Counting pairs by their shells: a lower bound on the ground-state energy of Y²⁷⁺

In Y²⁷⁺, 12 electrons move around a fixed nucleus of charge Z = 39. In atomic units their nonrelativistic Hamiltonian is H = Σ h_i + Σ 1/r_ij, with h = −½∇² − Z/r and the second sum over the 66 pairs. We bound the ground-state energy E in the continuum, by reducing H to a function of how many electrons are in each hydrogenic shell. Working is shown rounded, but the final bounds have been verified in exact and interval arithmetic. Bounds on E are rounded outwards, and the windows between them come from the printed numbers. Some other working uses unrounded values, so its last digits may not match, and a number printed as zero may only be small.

The shells K, L, M, N, O, … of h have n = 1, 2, 3, 4, 5, …, levels −760.5/n², and room for 2n² electrons. An electron in the continuum has h ≥ 0, so it does no better than one in a high shell. Without any repulsion the lowest occupation is K²L⁸M², with the energy −760.5(2 + 8/4 + 2/9) = −3211.0. From above, the hydrogenic state 1s² 2s² 2p⁶ 3s² ¹S adds a repulsion of 412.1. Its orbitals do better with the separate charges 38.6 for 1s, 37 for 2s, 34.9 for 2p and 34.5 for 3s, made orthogonal in order of n, and give E ≤ −2818.4.

A constant repulsion for each type of pair
Name a pair's type A by its two shells, and let Π_A project on the antisymmetric pair states of that type. Let r_A be the largest eigenvalue of r₁₂ within A, and c_AB the norm of its block between A and B. If a state has parts a and b of those types, then with any positive weights y, 2|a||b| ≤ (y_B/y_A)|a|² + (y_A/y_B)|b|². So on any chosen set of types, the matrix of r₁₂ is at most Σ d_A Π_A, with d_A = r_A + Σ c_AB y_B/y_A summed over the other chosen types. Bazley's inequality says that 1/r₁₂ is at least the inverse of that matrix. So 1/r₁₂ ≥ Σ Π_A/d_A, and pairs of the other types keep no repulsion. Then E is at least the lowest energy of any occupation of the shells. Electrons beyond the shells of those types do best to fill the next shells in order, so we consider only occupations in which they do. Each type that we add raises the d of the others.

We quote r and c for Z = 1, rounded up, so that a pair's repulsion is Z/d. Roughly, r² is the sum of the two shells' mean square radii, and the root mean square radius of an s orbital is n√((5n² + 1)/2), or 1.73 for K, 6.48 for L, 14.4 for M and 25.5 for N. If only one occupation mattered, with p_A pairs of type A, the best y_A would be proportional to √p_A/d_A. For each try we optimize the weights against all occupations, to two digits and between 0.000001 and 1.

To choose which types to try at each step, we take the four lowest occupations, less any that lie above the lowest by more than 3% of the window between our two bounds. We rank the types that keep no repulsion in them by their total number of pairs divided by √(n⁴ + n′⁴), a rough measure of r for the shells n and n′. We try adding each of the top three, and the top two together, as far as there are that many. We stop when nothing is left to try, or when every try gains under 0.6% of the window (1.2% if it adds two types).

Start
Take the types within the shells up to L.
type | r | c to the types above | y
KK | 2.19 | – | 0.44
KL | 6.27 | 0.64 | 1
LL | 9.71 | 0.25, 0.88 | 0.9
The lowest occupation is K²L⁸M², at −3211.0 + 39(1/4.16 + 16/7.34 + 28/10.81) = −3015.6. Next come K²L⁷M³ at −2945.9 and K²L⁶M⁴ at −2872.5. In K²L⁸M² the couplings cost most for KL, whose d is 6.27 + (0.64·0.44 + 0.88·0.9)/1 = 7.34.

Step 1
In K²L⁸M², the pairs that keep no repulsion are 4 KM, 16 LM and 1 MM.

When both of a type's shells are full, each of its pair states is occupied exactly once, so the mean eigenvalue of r₁₂ can replace the largest. That follows from keeping the block of r₁₂ as a matrix and using the convexity of 1/x. The means are 5.55 for KL and 7.72 for LL.

Some couplings are forbidden by the Pauli principle. In K²L⁸M², a pair of type KL can't become LL. A pair's set of types may depend on the other electrons' shells, since those commute with everything that acts on the pair. So we can leave out any type for which they leave no room, and its coupling with it. An outer type then pays nothing for its coupling to a full inner shell, so the weights should fall steeply outwards, until an occupation with an inner hole comes down level with the lowest.
try | r | lowest occupations, within 0.4 | gain
add KM | 13.62 | K²L⁸M² | 1.6
add LM | 16.81 | K²L⁸M² | 15.3
add MM | 23.32 | K²L⁸M² | 0.1
add KM and LM | 13.62 and 16.81 | K²L⁸M² | 16.5
use the means | – | K²L⁸M² | 32.3
drop the forbidden couplings | – | K²L⁸M² | 34.4
So we drop the forbidden couplings. The weights become 0.44 for KK, 1 for KL and 0.9 for LL. The lowest occupation is K²L⁸M², at −3211.0 + 39(1/2.19 + 16/6.27 + 28/9.71) = −2981.2. Next come K²L⁷M³ at −2933.0 and K²L⁶M⁴ at −2863.8.

Step 2
In K²L⁸M², the pairs that keep no repulsion are 4 KM, 16 LM and 1 MM.
try | r | lowest occupations, within 0.4 | gain
add KM | 13.62 | K²L⁸M² | 11.5
add LM | 16.81 | K²L⁸M² | 37.1
add MM | 23.32 | K²L⁸M² | 1.7
add KM and LM | 13.62 and 16.81 | K²L⁸M² | 48.6
use the means | – | K²L⁸M² | 41.9
Going by the gain for each type added, we use the means. The weights become 0.44 for KK, 1 for KL and 0.9 for LL. The lowest occupation is K²L⁸M², at −3211.0 + 39(1/2.19 + 16/5.55 + 28/7.72) = −2939.3. Next come K²L⁷M³ at −2933.0 and K²L⁶M⁴ at −2863.8.

Step 3
In K²L⁸M², the pairs that keep no repulsion are 4 KM, 16 LM and 1 MM.
try | r | lowest occupations, within 0.4 | gain
add KM | 13.62 | K²L⁸M² | 11.5
add LM | 16.81 | K²L⁷M³ and K²L⁸M² | 34.7
add MM | 23.32 | K²L⁸M² | 1.7
add KM and LM | 13.62 and 16.81 | K²L⁸M² and K²L⁷M³ | 43.1
Going by the gain for each type added, we add LM. Of the chosen types, it couples most to LL (c = 2.49) and KL (c = 0.42). The weights become 1 for KK, 0.0068 for KL, 0.000019 for LL and 0.000001 for LM. The lowest occupation is K²L⁷M³, at −3105.4 + 39(1/2.19 + 14/6.27 + 21/9.84 + 21/64.12) = −2904.6. Next come K²L⁸M² at −2904.6 and K²L⁸MN at −2886.1.

Step 4
In K²L⁷M³, the pairs that keep no repulsion are 6 KM and 3 MM.
try | r | lowest occupations, within 0.4 | gain
add KM | 13.62 | K²L⁸M² and K²L⁷M³ | 8.3
add MM | 23.32 | K²L⁸M² and K²L⁷M³ | 1.3
add KM and MM | 13.62 and 23.32 | K²L⁷M³ and K²L⁸M² | 9.6
Going by the gain for each type added, we add KM. Of the chosen types, it couples most to KL (c = 1.82) and LM (c = 0.71). The weights become 1 for KK, 0.005 for KL, 0.0000091 for LL, 0.000087 for KM and 0.000001 for LM. The lowest occupation is K²L⁸M², at −3211.0 + 39(1/2.19 + 16/5.58 + 28/7.99 + 4/13.62 + 16/16.81) = −2896.2. Next come K²L⁷M³ at −2896.2 and K²L⁸MN at −2883.5.

Step 5
In K²L⁸M², the pairs that keep no repulsion are 1 MM.
try | r | lowest occupations, within 0.4 | gain
add MM | 23.32 | K²L⁷M³ and K²L⁸M² | 1.2
So we add MM. Of the chosen types, it couples most to LM (c = 2.76) and LL (c = 1.26). The weights become 1 for KK, 0.02 for KL, 0.00015 for LL, 0.00037 for KM, 0.000016 for LM and 0.000001 for MM. The lowest occupation is K²L⁷M³, at −3105.4 + 39(1/2.20 + 14/6.31 + 21/9.98 + 6/112.03 + 21/40.33 + 3/67.48) = −2895.0. Next come K²L⁸M² at −2895.0 and K²L⁸MN at −2883.8.

The proof
These are the types that we have chosen.
type | r | c to the types above | y
KK | 2.19 | – | 1
KL | 6.27 | 0.64 | 0.02
LL | 9.71 | 0.25, 0.88 | 0.00015
KM | 13.62 | 0.27, 1.82, 0.41 | 0.00037
LM | 16.81 | 0.16, 0.42, 2.49, 0.71 | 0.000016
MM | 23.32 | 0.05, 0.16, 1.26, 0.40, 2.76 | 0.000001
There are finitely many occupations to compare, and K²L⁷M³ is the lowest of them all. So −2895.0 ≤ E ≤ −2818.4, a window of 76.6.

Where the repulsion went
The hydrogenic state's repulsion is 412.1. Replacing ⟨1/r₁₂⟩ by 1/⟨r₁₂⟩ in each of its pair states leaves 330.8. Using one distance for each type leaves 321.9. Paying for the couplings leaves 316.0.

A second case, with the same method and notation
In Y²⁵⁺, 14 electrons move around a fixed nucleus of charge Z = 39. In atomic units their nonrelativistic Hamiltonian is H = Σ h_i + Σ 1/r_ij, with h = −½∇² − Z/r and the second sum over the 91 pairs. We bound the ground-state energy E in the continuum, by reducing H to a function of how many electrons are in each hydrogenic shell.

The shells K, L, M, N, O, … of h have n = 1, 2, 3, 4, 5, …, levels −760.5/n², and room for 2n² electrons. Without any repulsion the lowest occupation is K²L⁸M⁴, with the energy −760.5(2 + 8/4 + 4/9) = −3380.0. From above, the hydrogenic state 1s² 2s² 2p⁶ 3s² 3p² ³P adds a repulsion of 497.6. Its orbitals do better with the separate charges 38.6 for 1s, 37 for 2s, 35 for 2p, 34.2 for 3s and 32.2 for 3p, made orthogonal in order of n, and give E ≤ −2910.4.

We quote r and c for Z = 1, rounded up, so that a pair's repulsion is Z/d. Roughly, r² is the sum of the two shells' mean square radii, and the root mean square radius of an s orbital is n√((5n² + 1)/2), or 1.73 for K, 6.48 for L, 14.4 for M and 25.5 for N.

Start
Take the types within the shells up to L.
type | r | c to the types above | y
KK | 2.19 | – | 0.44
KL | 6.27 | 0.64 | 1
LL | 9.71 | 0.25, 0.88 | 0.9
The lowest occupation is K²L⁸M⁴, at −3380.0 + 39(1/4.16 + 16/7.34 + 28/10.81) = −3184.6. Next come K²L⁷M⁵ at −3114.9 and K²L⁶M⁶ at −3041.5. In K²L⁸M⁴ the couplings cost most for KL, whose d is 6.27 + (0.64·0.44 + 0.88·0.9)/1 = 7.34.

Step 1
In K²L⁸M⁴, the pairs that keep no repulsion are 8 KM, 32 LM and 6 MM.

When both of a type's shells are full, each of its pair states is occupied exactly once, so the mean eigenvalue of r₁₂ can replace the largest. The means are 5.55 for KL and 7.72 for LL.

Some couplings are forbidden by the Pauli principle. In K²L⁸M⁴, a pair of type KL can't become LL.
try | r | lowest occupations, within 0.5 | gain
add KM | 13.62 | K²L⁸M⁴ | 7.4
add LM | 16.81 | K²L⁸M⁴ | 42.0
add MM | 23.32 | K²L⁸M⁴ | 5.1
add KM and LM | 13.62 and 16.81 | K²L⁸M⁴ | 48.1
use the means | – | K²L⁸M⁴ | 32.3
drop the forbidden couplings | – | K²L⁸M⁴ | 34.4
Going by the gain for each type added, we add LM. Of the chosen types, it couples most to LL (c = 2.49) and KL (c = 0.42). The weights become 0.43 for KK, 1 for KL, 0.79 for LL and 0.48 for LM. The lowest occupation is K²L⁸M⁴, at −3380.0 + 39(1/4.32 + 16/7.44 + 28/12.47 + 32/21.93) = −3142.6. Next come K²L⁸M³N at −3119.9 and K²L⁸M²N² at −3097.2.

Step 2
In K²L⁸M⁴, the pairs that keep no repulsion are 8 KM and 6 MM.
try | r | lowest occupations, within 0.5 | gain
add KM | 13.62 | K²L⁸M⁴ | 6.1
add MM | 23.32 | K²L⁸M⁴ | 2.1
add KM and MM | 13.62 and 23.32 | K²L⁸M⁴ | 8.1
use the means | – | K²L⁸M⁴ | 26.5
drop the forbidden couplings | – | K²L⁸M⁴ and K²L⁷M⁵ | 66.1
So we drop the forbidden couplings. The weights become 1 for KK, 0.02 for KL, 0.000053 for LL and 0.000001 for LM. The lowest occupation is K²L⁸M⁴, at −3380.0 + 39(1/2.19 + 16/6.27 + 28/9.76 + 32/16.81) = −3076.5. Next come K²L⁷M⁵ at −3076.5 and K²L⁸M³N at −3058.1.

Step 3
In K²L⁸M⁴, the pairs that keep no repulsion are 8 KM and 6 MM.
try | r | lowest occupations, within 0.5 | gain
add KM | 13.62 | K²L⁸M⁴ and K²L⁷M⁵ | 20.6
add MM | 23.32 | K²L⁸M⁴ and K²L⁷M⁵ | 9.2
add KM and MM | 13.62 and 23.32 | K²L⁸M⁴ and K²L⁷M⁵ | 29.5
use the means | – | K²L⁷M⁵ and K²L⁸M⁴ | 33.9
So we use the means. The weights become 1 for KK, 0.0039 for KL, 0.000005 for LL and 0.000001 for LM. The lowest occupation is K²L⁷M⁵, at −3274.4 + 39(1/2.19 + 14/6.27 + 21/10.21 + 35/29.26) = −3042.6. Next come K²L⁸M⁴ at −3042.6 and K²L⁸M³N at −3024.2. In K²L⁷M⁵ the couplings cost most for LM, whose d is 16.81 + (2.49·0.000005)/0.000001 = 29.26.

Step 4
In K²L⁷M⁵, the pairs that keep no repulsion are 10 KM and 10 MM.
try | r | lowest occupations, within 0.5 | gain
add KM | 13.62 | K²L⁸M⁴ and K²L⁷M⁵ | 15.5
add MM | 23.32 | K²L⁷M⁵ and K²L⁸M⁴ | 7.9
add KM and MM | 13.62 and 23.32 | K²L⁸M⁴ and K²L⁷M⁵ | 23.2
Going by the gain for each type added, we add KM. Of the chosen types, it couples most to KL (c = 1.82) and LM (c = 0.71). The weights become 1 for KK, 0.0031 for KL, 0.0000035 for LL, 0.00035 for KM and 0.000001 for LM. The lowest occupation is K²L⁸M⁴, at −3380.0 + 39(1/2.19 + 16/5.76 + 28/8.43 + 8/13.62 + 32/16.81) = −3027.1. Next come K²L⁷M⁵ at −3027.1 and K²L⁸M³N at −3014.4.

Step 5
In K²L⁸M⁴, the pairs that keep no repulsion are 6 MM.
try | r | lowest occupations, within 0.5 | gain
add MM | 23.32 | K²L⁸M⁴ and K²L⁷M⁵ | 7.7
So we add MM. Of the chosen types, it couples most to LM (c = 2.76) and LL (c = 1.26). The weights become 1 for KK, 0.0083 for KL, 0.000024 for LL, 0.00097 for KM, 0.0000064 for LM and 0.0000011 for MM. The lowest occupation is K²L⁸M⁴, at −3380.0 + 39(1/2.19 + 16/5.76 + 28/8.44 + 8/13.62 + 32/17.28 + 6/23.32) = −3019.4. Next come K²L⁷M⁵ at −3019.4 and K²L⁸M³N at −3011.2.

The proof
These are the types that we have chosen.
type | r | c to the types above | y
KK | 2.19 | – | 1
KL | 6.27 | 0.64 | 0.0083
LL | 9.71 | 0.25, 0.88 | 0.000024
KM | 13.62 | 0.27, 1.82, 0.41 | 0.00097
LM | 16.81 | 0.16, 0.42, 2.49, 0.71 | 0.0000064
MM | 23.32 | 0.05, 0.16, 1.26, 0.40, 2.76 | 0.0000011
There are finitely many occupations to compare, and K²L⁸M⁴ is the lowest of them all. So −3019.5 ≤ E ≤ −2910.4, a window of 109.1.

Where the repulsion went
The hydrogenic state's repulsion is 497.6. Replacing ⟨1/r₁₂⟩ by 1/⟨r₁₂⟩ in each of its pair states leaves 399.1. Using one distance for each type leaves 378.9. Paying for the couplings leaves 360.6.

A third case, with the same method and notation
In Y²¹⁺, 18 electrons move around a fixed nucleus of charge Z = 39. In atomic units their nonrelativistic Hamiltonian is H = Σ h_i + Σ 1/r_ij, with h = −½∇² − Z/r and the second sum over the 153 pairs. We bound the ground-state energy E in the continuum, by reducing H to a function of how many electrons are in each hydrogenic shell.

The shells K, L, M, N, O, … of h have n = 1, 2, 3, 4, 5, …, levels −760.5/n², and room for 2n² electrons. Without any repulsion the lowest occupation is K²L⁸M⁸, with the energy −760.5(2 + 8/4 + 8/9) = −3718.0. From above, the hydrogenic state 1s² 2s² 2p⁶ 3s² 3p⁶ ¹S adds a repulsion of 701.2. Its orbitals do better with the separate charges 38.6 for 1s, 36.8 for 2s, 35.1 for 2p, 33.7 for 3s and 31.4 for 3p, made orthogonal in order of n, and give E ≤ −3068.6.

Start
Take the types within the shells up to L.
type | r | c to the types above | y
KK | 2.19 | – | 0.44
KL | 6.27 | 0.64 | 1
LL | 9.71 | 0.25, 0.88 | 0.9
The lowest occupation is K²L⁸M⁸, at −3718.0 + 39(1/4.16 + 16/7.34 + 28/10.81) = −3522.6. Next come K²L⁷M⁹ at −3452.9 and K²L⁶M¹⁰ at −3379.5. In K²L⁸M⁸ the couplings cost most for KL, whose d is 6.27 + (0.64·0.44 + 0.88·0.9)/1 = 7.34.

Step 1
In K²L⁸M⁸, the pairs that keep no repulsion are 16 KM, 64 LM and 28 MM.

When both of a type's shells are full, each of its pair states is occupied exactly once, so the mean eigenvalue of r₁₂ can replace the largest. The means are 5.55 for KL and 7.72 for LL.

Some couplings are forbidden by the Pauli principle. In K²L⁸M⁸, a pair of type KL can't become LL.
try | r | lowest occupations, within 0.7 | gain
add KM | 13.62 | K²L⁸M⁸ | 22.4
add LM | 16.81 | K²L⁸M⁸ | 102.4
add MM | 23.32 | K²L⁸M⁸ | 35.3
add LM and MM | 16.81 and 23.32 | K²L⁸M⁸ | 124.5
use the means | – | K²L⁸M⁸ | 32.3
drop the forbidden couplings | – | K²L⁸M⁸ | 34.4
Going by the gain for each type added, we add LM. Of the chosen types, it couples most to LL (c = 2.49) and KL (c = 0.42). The weights become 0.43 for KK, 1 for KL, 0.73 for LL and 0.76 for LM. The lowest occupation is K²L⁸M⁸, at −3718.0 + 39(1/4.39 + 16/7.51 + 28/13.66 + 64/19.84) = −3420.2. Next come K²L⁸M⁷N at −3399.0 and K²L⁸M⁶N² at −3377.7.

Step 2
In K²L⁸M⁸, the pairs that keep no repulsion are 16 KM and 28 MM.
try | r | lowest occupations, within 0.7 | gain
add KM | 13.62 | K²L⁸M⁸ | 19.0
add MM | 23.32 | K²L⁸M⁸ | 22.1
add KM and MM | 13.62 and 23.32 | K²L⁸M⁸ | 40.5
use the means | – | K²L⁸M⁸ | 23.5
drop the forbidden couplings | – | K²L⁸M⁸ and K²L⁷M⁹ | 75.2
So we drop the forbidden couplings. The weights become 1 for KK, 0.093 for KL, 0.0000052 for LL and 0.000001 for LM. The lowest occupation is K²L⁸M⁸, at −3718.0 + 39(1/2.19 + 16/6.27 + 28/10.19 + 64/16.81) = −3345.0. Next come K²L⁷M⁹ at −3345.0 and K²L⁸M⁷N at −3326.6. In K²L⁸M⁸ the couplings cost most for LL, whose d is 9.71 + (2.49·0.000001)/0.0000052 = 10.19.

Step 3
In K²L⁸M⁸, the pairs that keep no repulsion are 16 KM and 28 MM.
try | r | lowest occupations, within 0.7 | gain
add KM | 13.62 | K²L⁷M⁹ and K²L⁸M⁸ | 38.6
add MM | 23.32 | K²L⁸M⁸ and K²L⁷M⁹ | 41.1
add KM and MM | 13.62 and 23.32 | K²L⁸M⁸ and K²L⁷M⁹ | 78.0
use the means | – | K²L⁷M⁹ | 25.9
Going by the gain for each type added, we add MM. Of the chosen types, it couples most to LM (c = 2.76) and LL (c = 1.26). The weights become 1 for KK, 0.015 for KL, 0.000027 for LL, 0.0000072 for LM and 0.000001 for MM. The lowest occupation is K²L⁸M⁸, at −3718.0 + 39(1/2.19 + 16/6.27 + 28/10.42 + 64/17.19 + 28/23.32) = −3303.9. Next come K²L⁷M⁹ at −3303.9 and K²L⁸M⁷N at −3296.8.

Step 4
In K²L⁸M⁸, the pairs that keep no repulsion are 16 KM.
try | r | lowest occupations, within 0.7 | gain
add KM | 13.62 | K²L⁸M⁸ and K²L⁷M⁹ | 36.9
use the means | – | K²L⁸M⁸ and K²L⁷M⁹ | 22.5
So we add KM. Of the chosen types, it couples most to KL (c = 1.82) and LM (c = 0.71). The weights become 1 for KK, 0.0069 for KL, 0.000014 for LL, 0.0012 for KM, 0.0000051 for LM and 0.000001 for MM. The lowest occupation is K²L⁸M⁸, at −3718.0 + 39(1/2.19 + 16/6.59 + 28/10.71 + 16/13.62 + 64/17.35 + 28/23.32) = −3267.0. Next come K²L⁷M⁹ at −3267.0 and K²L⁸M⁷N at −3265.4.

Step 5
In K²L⁸M⁷N, the pairs that keep no repulsion are 2 KN, 8 LN and 7 MN.
try | r | lowest occupations, within 0.7 | gain
add KN | 24.07 | K²L⁸M⁸ and K²L⁷M⁹ | 0.0
add LN | 26.99 | K²L⁸M⁸ and K²L⁷M⁹ | −0.3
add MN | 33.43 | K²L⁷M⁹ and K²L⁸M⁸ | −0.4
add LN and MN | 26.99 and 33.43 | K²L⁸M⁸ and K²L⁷M⁹ | −0.4
use the means | – | K²L⁷M⁹ and K²L⁸M⁸ | 16.8
A negative gain comes only from our limits on the weights, since a new type with y → 0 would cost nothing. So we use the means. The weights become 1 for KK, 0.004 for KL, 0.0000047 for LL, 0.0012 for KM, 0.0000029 for LM and 0.000001 for MM. The lowest occupation is K²L⁷M⁹, at −3612.4 + 39(1/2.19 + 14/6.82 + 21/11.51 + 18/19.69 + 63/21.80 + 36/31.32) = −3250.2. Next come K²L⁸M⁸ at −3250.0 and K²L⁸M⁷N at −3248.0. In K²L⁷M⁹ the couplings cost most for LM, whose d is 16.81 + (2.49·0.0000047 + 2.76·0.000001)/0.0000029 = 21.80.

Step 6
In K²L⁸M⁷N, the pairs that keep no repulsion are 2 KN, 8 LN and 7 MN.
try | r | lowest occupations, within 0.7 | gain
add KN | 24.07 | K²L⁷M⁹ and K²L⁸M⁸ | 0.0
add LN | 26.99 | K²L⁷M⁹ and K²L⁸M⁸ | −0.4
add MN | 33.43 | K²L⁸M⁸ and K²L⁷M⁹ | −0.4
add LN and MN | 26.99 and 33.43 | K²L⁷M⁹ and K²L⁸M⁸ | −0.5
Nothing here helps, so we stop.

The proof
These are the types that we have chosen.
type | r | c to the types above | y
KK | 2.19 | – | 1
KL | 6.27 | 0.64 | 0.004
LL | 9.71 | 0.25, 0.88 | 0.0000047
KM | 13.62 | 0.27, 1.82, 0.41 | 0.0012
LM | 16.81 | 0.16, 0.42, 2.49, 0.71 | 0.0000029
MM | 23.32 | 0.05, 0.16, 1.26, 0.40, 2.76 | 0.000001
There are finitely many occupations to compare, and K²L⁷M⁹ is the lowest of them all. So −3250.2 ≤ E ≤ −3068.6, a window of 181.6.

Where the repulsion went
The hydrogenic state's repulsion is 701.2. Replacing ⟨1/r₁₂⟩ by 1/⟨r₁₂⟩ in each of its pair states leaves 562.2. Using one distance for each type leaves 512.8. Paying for the couplings leaves 468.0. The occupation K²L⁷M⁹ then lies another 0.2 below K²L⁸M⁸.

A fourth case, with the same method and notation
In Y¹⁸⁺, 21 electrons move around a fixed nucleus of charge Z = 39. In atomic units their nonrelativistic Hamiltonian is H = Σ h_i + Σ 1/r_ij, with h = −½∇² − Z/r and the second sum over the 210 pairs. We bound the ground-state energy E in the continuum, by reducing H to a function of how many electrons are in each hydrogenic shell.

The shells K, L, M, N, O, … of h have n = 1, 2, 3, 4, 5, …, levels −760.5/n², and room for 2n² electrons. Without any repulsion the lowest occupation is K²L⁸M¹¹, with the energy −760.5(2 + 8/4 + 11/9) = −3971.5. From above, the hydrogenic state 1s² 2s² 2p⁶ 3s² 3p⁶ 3d³ ⁴F adds a repulsion of 900.4. Its orbitals do better with the separate charges 38.6 for 1s, 36.8 for 2s, 35 for 2p, 33.3 for 3s, 30.7 for 3p and 26.9 for 3d, made orthogonal in order of n, and give E ≤ −3153.8.

Start
Take the types that occur in K²L⁸M¹¹.
type | r | c to the types above | y
KK | 2.19 | – | 0.46
KL | 6.27 | 0.64 | 1
LL | 9.71 | 0.25, 0.88 | 0.74
KM | 13.62 | 0.27, 1.82, 0.41 | 0.51
LM | 16.81 | 0.16, 0.42, 2.49, 0.71 | 0.96
MM | 23.32 | 0.05, 0.16, 1.26, 0.40, 2.76 | 0.52
The lowest occupation is K²L⁸M¹¹, at −3971.5 + 39(1/4.67 + 16/8.63 + 28/15.45 + 22/19.77 + 88/21.12 + 55/30.95) = −3545.0. Next come K²L⁸M¹⁰N at −3539.3 and K²L⁸M⁹N² at −3532.4. In K²L⁸M¹¹ the couplings cost most for LL, whose d is 9.71 + (0.25·0.46 + 0.88·1 + 0.41·0.51 + 2.49·0.96 + 1.26·0.52)/0.74 = 15.45.

Step 1
In K²L⁸M¹⁰N, the pairs that keep no repulsion are 2 KN, 8 LN and 10 MN.

When both of a type's shells are full, each of its pair states is occupied exactly once, so the mean eigenvalue of r₁₂ can replace the largest. The means are 5.55 for KL and 7.72 for LL.

Some couplings are forbidden by the Pauli principle. In K²L⁸M¹¹, a pair of type MM can't become LM.
try | r | lowest occupations, within 0.9 | gain
add KN | 24.07 | K²L⁸M¹¹ | 0.0
add LN | 26.99 | K²L⁸M¹¹ | 0.0
add MN | 33.43 | K²L⁸M¹¹ | 0.0
add LN and MN | 26.99 and 33.43 | K²L⁸M¹¹ | 0.0
use the means | – | K²L⁸M¹¹ | 18.2
drop the forbidden couplings | – | K²L⁷M¹², K²L⁸M⁹N² and K²L⁸M⁸N³ | 124.3
So we drop the forbidden couplings. The weights become 1 for KK, 0.0045 for KL, 0.0000055 for LL, 0.0012 for KM, 0.000003 for LM and 0.000001 for MM. The lowest occupation is K²L⁷M¹², at −3865.9 + 39(1/2.19 + 14/6.76 + 21/11.30 + 24/20.45 + 84/22.30 + 66/31.60) = −3420.6. Next come K²L⁸M⁹N² at −3420.6 and K²L⁸M⁸N³ at −3420.3. In K²L⁷M¹² the couplings cost most for LM, whose d is 16.81 + (2.49·0.0000055 + 2.76·0.000001)/0.000003 = 22.30.

Step 2
In K²L⁸M⁹N², the pairs that keep no repulsion are 4 KN, 16 LN, 18 MN and 1 NN.
try | r | lowest occupations, within 0.9 | gain
add KN | 24.07 | K²L⁸M⁹N², K²L⁷M¹² and K²L⁸M¹⁰N | 0.2
add LN | 26.99 | K²L⁸M¹⁰N, K²L⁷M¹² and K²L⁸M⁹N² | 0.6
add MN | 33.43 | K²L⁸M¹⁰N, K²L⁷M¹² and K²L⁸M¹¹ | 1.2
add LN and MN | 26.99 and 33.43 | K²L⁸M¹⁰N, K²L⁸M¹¹ and K²L⁷M¹² | 1.1
use the means | – | K²L⁸M⁹N², K²L⁷M¹² and K²L⁸M⁸N³ | 12.4
So we use the means. The weights become 1 for KK, 0.0029 for KL, 0.0000026 for LL, 0.0013 for KM, 0.0000021 for LM and 0.000001 for MM. The lowest occupation is K²L⁸M⁹N², at −3897.6 + 39(1/2.19 + 16/6.37 + 28/10.22 + 18/13.62 + 72/18.12 + 36/23.32) = −3408.2. Next come K²L⁷M¹² at −3408.1 and K²L⁸M⁸N³ at −3407.5. In K²L⁸M⁹N² the couplings cost most for LL, whose d is 7.72 + (2.49·0.0000021 + 1.26·0.000001)/0.0000026 = 10.22.

Step 3
In K²L⁸M⁹N², the pairs that keep no repulsion are 4 KN, 16 LN, 18 MN and 1 NN.
try | r | lowest occupations, within 0.9 | gain
add KN | 24.07 | K²L⁸M⁹N², K²L⁷M¹² and K²L⁸M⁸N³ | 0.0
add LN | 26.99 | K²L⁷M¹², K²L⁸M⁹N² and K²L⁸M¹⁰N | −0.3
add MN | 33.43 | K²L⁷M¹², K²L⁸M⁹N² and K²L⁸M¹⁰N | −0.1
add LN and MN | 26.99 and 33.43 | K²L⁸M¹⁰N, K²L⁷M¹² and K²L⁸M⁹N² | −0.3
A negative gain comes only from our limits on the weights, since a new type with y → 0 would cost nothing. The gain is small, so we stop.

The proof
These are the types that we have chosen.
type | r | c to the types above | y
KK | 2.19 | – | 1
KL | 6.27 | 0.64 | 0.0029
LL | 9.71 | 0.25, 0.88 | 0.0000026
KM | 13.62 | 0.27, 1.82, 0.41 | 0.0013
LM | 16.81 | 0.16, 0.42, 2.49, 0.71 | 0.0000021
MM | 23.32 | 0.05, 0.16, 1.26, 0.40, 2.76 | 0.000001
There are finitely many occupations to compare, and K²L⁸M⁹N² is the lowest of them all. So −3408.2 ≤ E ≤ −3153.8, a window of 254.4.

Where the repulsion went
The hydrogenic state's repulsion is 900.4. Replacing ⟨1/r₁₂⟩ by 1/⟨r₁₂⟩ in each of its pair states leaves 727.8. Using one distance for each type leaves 630.8. Paying for the couplings leaves 567.1. The occupation K²L⁸M⁹N² then lies another 3.7 below K²L⁸M¹¹.